A particle in a floor plan of eight rectangles

A · · ·
B C · ·
D E F G
H · · ·

The columns are 4, 1, 2 and 2 wide, and the rows, from the top, 4, 2, 1 and 2 high. Bound the lowest eigenvalue λ of the continuum −∇² in the lettered region, with ψ = 0 on its walls. Which shared edges matter most to the lower bound?

Bounds are rounded outwards (lower ones down, upper ones up). Gaps and losses come from the printed bounds.

Enlarging the region lowers λ, so the enclosing 9×9 box gives λ ≥ π²(1/81 + 1/81) ≥ 0.2436. Rounding it into a disc of the same area 43 also lowers it (Faber–Krahn), so λ ≥ 2.4048²π/43 ≥ 0.4225. Along a wall-to-wall chord of length ℓ, the kinetic energy is at least π²/ℓ² per unit probability. Summed over the axis-parallel chords through a point, 1/ℓ² is 1/81 + 1/81 = 2/81 in D; 1/81 + 1/25 = 106/2025 in B; 1/81 + 1/16 = 97/1296 in A and H; 1/81 + 1/9 = 10/81 in E; 1/25 + 1/9 = 34/225 in C; 1/81 + 1 = 82/81 in F and G. So λ ≥ 2π²/81 ≥ 0.2436.

The inscribed 4×9 rectangle ABDH gives λ ≤ 97π²/1296 ≤ 0.7387. A better trial state mixes the normalized ground states of two rectangles, each extended by zero: u₁ on ABDH (4×9, level 0.7387) and u₂ on BCDE (5×3, level 1.492). Where they overlap, (∫uᵢuⱼ, ∫∇uᵢ·∇uⱼ) is (0.625, 0.324) for u₁u₂. These are rounded to the safe side, and ψ = 5u₁ + u₂ has ∫ψ² ≥ 32.25 and ∫|∇ψ|² ≤ 23.1995, so λ ≤ 0.7194.

Hersch's method gives each shared edge its own number p, and adds p∫ψ² over that edge to the energy on one side and −p∫ψ² on the other, which changes nothing in total. Each rectangle then separates into intervals with these Robin coefficients at their ends (∞ at walls), and λ is at least the lowest rectangle's level. The table gives each interval's two coefficients and its ground state, with rounded constants and coordinates measured within the rectangle, and adds up the exact levels, each rounded down.

rectangle | x ends: ground state | y ends: ground state | level ≥
A | (∞, ∞): sin(πx/4) | (−0.24, ∞): sin(0.0863(4−y)) | 0.616 + 0.007 = 0.623
B | (∞, 1.09): sin(0.651x) | (0.19, 0.24): cos(0.447y − 0.40) | 0.423 + 0.199 = 0.622
C | (−1.09, ∞): sinh(0.524(1−x)) | (0.32, ∞): sin(0.948(2−y)) | −0.275 + 0.898 = 0.623
D | (∞, 1.2): sin(0.660x) | (0.49, −0.19): cos(0.433y − 0.85) | 0.435 + 0.187 = 0.622
E | (−1.2, 3.04): sinh(1.07(1−x) + 0.37) | (∞, −0.32): sin(1.34y) | −1.151 + 1.783 = 0.632
F | (−3.04, 3.04): exp(−3.04x) | (∞, ∞): sin(πy) | −9.242 + 9.869 = 0.627
G | (−3.04, ∞): sinh(3.04(2−x)) | (∞, ∞): sin(πy) | −9.242 + 9.869 = 0.627
H | (∞, ∞): sin(πx/4) | (∞, −0.49): sin(0.122y) | 0.616 + 0.014 = 0.630

Hence λ ≥ 0.622, set by B and D. Subdividing tightens this. Each row below uses the optimal p on its grid for the lower bound, and Rayleigh–Ritz with piecewise biquadratic functions for the upper one. Graded parts grow as 1:3:5:… from both ends.

parts per side | numbers p | functions | lower | upper | gap/upper | time
1 | 8 | 17 | 0.624 | 0.668 | 6.6% | 7 ms
2 equal | 48 | 97 | 0.634 | 0.660 | 3.9% | 10 ms
4 equal | 224 | 449 | 0.643 | 0.656 | 2.0% | 30 ms
8 equal | 960 | 1921 | 0.6483 | 0.6540 | 0.87% | 0.1 s
8 graded | 960 | 1921 | 0.6508 | 0.6534 | 0.40% | 0.1 s
16 graded | 3968 | 7937 | 0.65248 | 0.65323 | 0.11% | 0.5 s

The certificate's 0.622 closes 86% of the gap between Faber–Krahn's 0.4225 and the upper bound 0.65323.

The undivided rectangles give 0.6243 with optimal p. Here one edge at a time is held at p = 0, a plain Neumann cut, and the others are re-optimized.

edge | size of its best p | λ ≥ | loss
B–C | 1.09 | 0.4925 | 0.1318
D–H | 0.49 | 0.5218 | 0.1025
A–B | 0.24 | 0.5440 | 0.0803
B–D | 0.19 | 0.5698 | 0.0545
D–E | 1.20 | 0.5773 | 0.0470
E–F | 3.04 | 0.6191 | 0.0052
C–E | 0.33 | 0.6224 | 0.0019
F–G | 3.04 | 0.6243 | <0.0001

The largest p, 3.04 at E–F (tied with one other), isn't the most needed: its two rectangles hold 0.3% of the best trial state, and those of B–C hold 48%.